Valence bonds for a Heisenberg magnet on a triangular prism

Site i has spin sᵢ and spin vector Sᵢ (ħ = 1). Enclose the lowest level E₀ of total spin 0, for
  (a) H = 5S₁·S₂ + 5S₁·S₃ + 3S₁·S₄ + 5S₂·S₃ + 3S₂·S₅ + 3S₃·S₆ + 5S₄·S₅ + 5S₄·S₆ + 5S₅·S₆, with all spins 1/2
  (b) H = S₁·S₂ + S₁·S₃ + 3S₁·S₄ + S₂·S₃ + 3S₂·S₅ + 3S₃·S₆ + S₄·S₅ + S₄·S₆ + S₅·S₆, with all spins 1/2
  (c) H = 3S₁·S₂ + 3S₁·S₃ + 2S₁·S₄ + 3S₂·S₃ + 2S₂·S₅ + 2S₃·S₆ + 3S₄·S₅ + 3S₄·S₆ + 3S₅·S₆, with all spins 1/2

(a) Let (i j) be the singlet ↑ᵢ↓ⱼ − ↓ᵢ↑ⱼ. A basis is a = (1 2)(3 4)(5 6), b = (1 6)(2 3)(4 5), c = (1 2)(3 6)(4 5), d = (1 4)(2 3)(5 6), e = (1 6)(2 5)(3 4). The operator Tᵢⱼ = ½ − 2Sᵢ·Sⱼ is 1 minus the swap, and crossed bonds reduce by (1 3)(2 4) = (1 2)(3 4) + (1 4)(2 3). It turns a, b, c, d, e into
  T₁₂: 2a, −c, 2c, −a, −a
  T₁₃: a + d, b + c, b + c, a + d, −a − b − c − d
  T₁₄: −d, −d, a + b + c + d + e, 2d, a + b + c + d + e
  T₂₃: −d, 2b, −b, 2d, −b
  T₂₅: −e, −e, a + b + c + d + e, a + b + c + d + e, 2e
  T₃₆: −c, −c, 2c, a + b + c + d + e, a + b + c + d + e
  T₄₅: −c, 2b, 2c, −b, −b
  T₄₆: a + c, b + d, a + c, b + d, −a − b − c − d
  T₅₆: 2a, −d, −a, 2d, −a
Here H = 39/4 + K/2 with K = −5T₁₂ − 5T₁₃ − 3T₁₄ − 5T₂₃ − 3T₂₅ − 3T₃₆ − 5T₄₅ − 5T₄₆ − 5T₅₆, and
  Ka = −30a + 3c + 3d + 3e
  Kb = −30b + 3c + 3d + 3e
  Kc = −6a − 6b − 42c − 6d − 6e
  Kd = −6a − 6b − 6c − 42d − 6e
  Ke = 14a + 14b + 4c + 4d − 12e

The characteristic polynomial is x⁵ + 156x⁴ + 9432x³ + 273240x² + 3716928x + 18195840 = (x + 30)(x + 36)²(x² + 54x + 468). The lowest root is −27 − 3√29 ≈ −43.1555. Hence E₀ = −15/4 − 3√29/2 ≈ −11.8277. The best single pairing, (1 3)(2 5)(4 6), has −39/4, so resonance supplies about 18% of E₀.

(b) Here H = 15/4 + K/2 with K = −T₁₂ − T₁₃ − 3T₁₄ − T₂₃ − 3T₂₅ − 3T₃₆ − T₄₅ − T₄₆ − T₅₆, and
  Ka = −6a + 3c + 3d + 3e
  Kb = −6b + 3c + 3d + 3e
  Kc = −6a − 6b − 18c − 6d − 6e
  Kd = −6a − 6b − 6c − 18d − 6e
  Ke = −2a − 2b − 4c − 4d − 12e

The characteristic polynomial is x⁵ + 60x⁴ + 1368x³ + 14904x² + 77760x + 155520 = (x + 6)(x + 12)²(x² + 30x + 180). The lowest root is −15 − 3√5 ≈ −21.7082. Hence E₀ = −15/4 − 3√5/2 ≈ −7.1041. The best single pairing, (1 4)(2 5)(3 6), has −27/4, so resonance supplies about 5.0% of E₀.

(c) Here H = 6 + K/2 with K = −3T₁₂ − 3T₁₃ − 2T₁₄ − 3T₂₃ − 2T₂₅ − 2T₃₆ − 3T₄₅ − 3T₄₆ − 3T₅₆, and
  Ka = −18a + 2c + 2d + 2e
  Kb = −18b + 2c + 2d + 2e
  Kc = −4a − 4b − 26c − 4d − 4e
  Kd = −4a − 4b − 4c − 26d − 4e
  Ke = 8a + 8b + 2c + 2d − 8e

The characteristic polynomial is x⁵ + 96x⁴ + 3576x³ + 64000x² + 541200x + 1672704 = (x + 18)(x + 22)²(x² + 34x + 192). The lowest root is −17 − √97 ≈ −26.8489. Hence E₀ = −5/2 − √97/2 ≈ −7.4244. The best single pairing, (1 3)(2 5)(4 6), has −6, so resonance supplies about 19% of E₀.